Seven spin-polarized electrons in a three-dimensional parabolic dot

N = 7 spin-polarized electrons have H = Σ½(pᵢ² + rᵢ²) + ΣV(rᵢⱼ) on ℝ³, in oscillator units, with V = 4/r for each of 21 pair distances r. This is Hooke's atom with ω = 1/16 in atomic units. E is the ground-state energy.

Bounds are rounded outwards (lower ones down, upper ones up), and the constants in the Onsager bound in the safe direction. Gaps come from the printed numbers.

Filling shells gives 1 × 1.5 + 3 × 2.5 + 3 × 3.5 = 19.5 for V = 0, of which 18 is internal. Keeping fractions x of the internal kinetic energy and y of the trap leaves 18√(xy).

Tangent: convexity in r² gives 1/r ≥ 3/(2 × 3.4) − r²/(2 × 3.4³). Over 21 pairs that uses 7 × 4/3.4³ = 0.71240 of the trap, so E ≥ 1.5 + 18√0.28760 + 126/3.4, at least 48.21.

Pairs: give them 0.5 of the kinetic energy and 0.87 of the trap, as 1p²/7 + 0.87r²/14 + 4/r each. Its levels are certified to be at least 2.0813 in odd states. So E ≥ 1.5 + 18√(0.5 × 0.13) + 21 × 2.0813 ≥ 49.79. Giving them everything, as Hall and Post do, yields 49.65.

Onsager: centre a countercharge 7 on the centre of mass, ρ = 0, filling a ball of radius 3.35. Its potential is at least 10.5(1 − ρ²/33.6675)/3.35, and its self-energy is 29.4/3.35. Spreading each electron in a ball of radius 3.35/∛7 costs at most 0.9∛7/3.35. As field energy is positive, ΣV + 0.7447725 × ½Σρᵢ² ≥ 4 × (13.16417 − 3.59746) up to rounding, so E ≥ 1.5 + 18√0.2552275 + 38.26684, at least 48.86.

From above, average the C(6, 3) determinants of least quanta at internal frequency Ω. By relative quanta q, with 1/r in units of √(Ω/2π):
q | pairs | ⟨1/r⟩ | product
1 | 63/4 | 4/3 | 21.000
3 | 21/4 | 1 | 5.250
The sum is 26.250, so the energy is 1.5 + 9(Ω + 1/Ω) + 41.889√Ω, and Ω = 0.48 gives E ≤ 53.60.

Relative to the shift 53.60 − 19.5, the gaps are 16% for the tangent, 11% for pairs and 14% for Onsager, so 49.79 ≤ E ≤ 53.60.

For other N:
N | free | tangent point | tangent bound | radius | Onsager | Ω | upper
3 | 6.5 | 2.75 | 11.29 | 2.8 | 10.87 | 0.62 | 12.11
6 | 16 | 3.25 | 37.14 | 3.25 | 37.25 | 0.5 | 41.07
8 | 23 | 3.5 | 60.32 | 3.5 | 61.69 | 0.46 | 67.34
14 | 48 | 4.1 | 154.80 | 4.05 | 164.15 | 0.38 | 175.96